A parabolic quantum dot with Rashba coupling in a magnetic field

An electron in the continuum plane has H = ½π² + 18r² + 0.25(σ_xπ_y − σ_yπ_x) − 0.1σ_z, with π = p + 1.75(−y, x) for a field B = 3.5, Pauli matrices σ and ħ = m = e = 1. Enclose E, the second level with J = L_z + σ_z/2 = 1/2.

Bounds, including intermediate ones, are rounded outwards (lower ones down, upper ones up). Relative gaps and percentages come from the printed numbers.

The Fock–Darwin frequencies are Ω = √(36 + 3.0625) = 6.25 and Ω ± B/2 = 8 and 4.5. With n₊ and n₋ circular quanta, L_z = n₊ − n₋ and the energy is 6.25 + 8n₊ + 4.5n₋ − 0.1σ_z. The coupling raises n₊ while turning ↑ to ↓, with the squared element (0.25·8)²(n₊ + 1)/6.25 = 0.64(n₊ + 1), and raises n₋ while turning ↓ to ↑, with 0.2025(n₋ + 1). The sector is a chain with energies aᵢ and bonds bᵢ from i to i + 1:
i | n₊, n₋, spin | aᵢ | bᵢ²
0 | 0, 0, ↑ | 6.15 | 0.64
1 | 1, 0, ↓ | 14.35 | 0.2025
2 | 1, 1, ↑ | 18.65 | 1.28
3 | 2, 1, ↓ | 26.85 | 0.405
4 | 2, 2, ↑ | 31.15 | 1.92
5 | 3, 2, ↓ | 39.35 | 0.6075
6 | 3, 3, ↑ | 43.65 | 2.56

Cutting the chain gives upper bounds. For lower bounds, Cauchy–Schwarz trades each bond b of the tail for shifts −w and −b²/w of its two sites. If the tail then stays above ε, there are at most as many levels below ε as negative pivots dᵢ = aᵢ − ε − bᵢ²/dᵢ₊₁.

Keep 3 sites, with w alternating between 0.11 and 0.025 from b₂ on. Site 3 becomes 26.85 − 0.025 − 1.28/0.11 ≥ 15.1886, and site 4 becomes 31.15 − 0.11 − 0.405/0.025 ≥ 14.8400. Every two sites these rise by 6.7 and 4.4. At ε = 14.3791:
  d₂ = 4.2709 − 0.11 ≈ 4.1609
  d₁ = −0.0291 − 0.2025/4.1609 ≈ −0.07776736
  d₀ = −8.2291 + 0.64/0.07776736 ≈ 0.00057
With one negative pivot, E ≥ 14.3791. The plain cut at ε = 14.3804 has
  d₂ = 4.2696
  d₁ = −0.0304 − 0.2025/4.2696 ≈ −0.0778283
  d₀ = −8.2304 + 0.64/0.0778283 ≈ −0.0072
With two negative pivots, E ≤ 14.3804.

Keep 5 sites, with w alternating between 0.077 and 0.021 from b₄ on. Site 5 becomes 39.35 − 0.021 − 1.92/0.077 ≥ 14.393935064, and site 6 becomes 43.65 − 0.077 − 0.6075/0.021 ≥ 14.644428571. Every two sites these rise by 4.2 and 2.9. At ε = 14.379187191:
  d₄ = 16.770812809 − 0.077 ≈ 16.693813
  d₃ = 12.470812809 − 0.405/16.693813 ≈ 12.446552324
  d₂ = 4.270812809 − 1.28/12.446552324 ≈ 4.1679730855
  d₁ = −0.029187191 − 0.2025/4.1679730855 ≈ −0.07777195771
  d₀ = −8.229187191 + 0.64/0.07777195771 ≈ 0.000000023
With one negative pivot, E ≥ 14.379187191. The plain cut at ε = 14.379187202 has
  d₄ = 16.770812798
  d₃ = 12.470812798 − 0.405/16.7708 ≈ 12.4466637
  d₂ = 4.270812798 − 1.28/12.4466637 ≈ 4.1679739947
  d₁ = −0.029187202 − 0.2025/4.1679739947 ≈ −0.07777195811
  d₀ = −8.229187202 + 0.64/0.07777195811 ≈ −0.000000030
With two negative pivots, E ≤ 14.379187202.

In exact arithmetic, with gaps relative to the oscillator energy 6.25:
sites | first w | lower | upper | relative gap | seconds
2 | 0.049 | 14.378 | 14.428 | 0.0080 | 0.04
3 | 0.11 | 14.3791 | 14.3804 | 2.1e-4 | 0.04
4 | 0.025 | 14.3791871 | 14.3791895 | 3.8e-7 | 0.03
5 | 0.077 | 14.379187191 | 14.379187202 | 1.8e-9 | 0.04

The eigenstate's weights on sites 0 to 4 are about 0.0093, 0.9792, 0.0114, 9.4e-5 and 1.4e-7 (uncertified). They give ⟨σ_z⟩ ≈ −0.959. Second-order perturbation theory from site 1 gives 14.35 + 0.64/8.2 − 0.2025/4.3 ≈ 14.38096, which is above the best upper bound by 0.028% of 6.25.

The lowest level at six values of J:
J | without the coupling | lower | upper
3/2 | 14.15 | 13.99647 | 13.99648
1/2 | 6.15 | 6.07253 | 6.07254
−1/2 | 6.35 | 6.30286 | 6.30287
−3/2 | 10.85 | 10.75673 | 10.75674
−5/2 | 15.35 | 15.21154 | 15.21155
−7/2 | 19.85 | 19.66724 | 19.66725
Of these, J = 1/2 is the lowest. Any other J has n₊ ≥ 2 or n₋ ≥ 4, so its quanta carry at least 16. Completing squares with a share 0.05 of that energy absorbs the coupling, and leaves at least 6.25 + 0.95·16 + min(−0.1 − 0.08/0.05, 0.1 − 0.045/0.05) ≥ 19.750, so J = 1/2 is the ground state.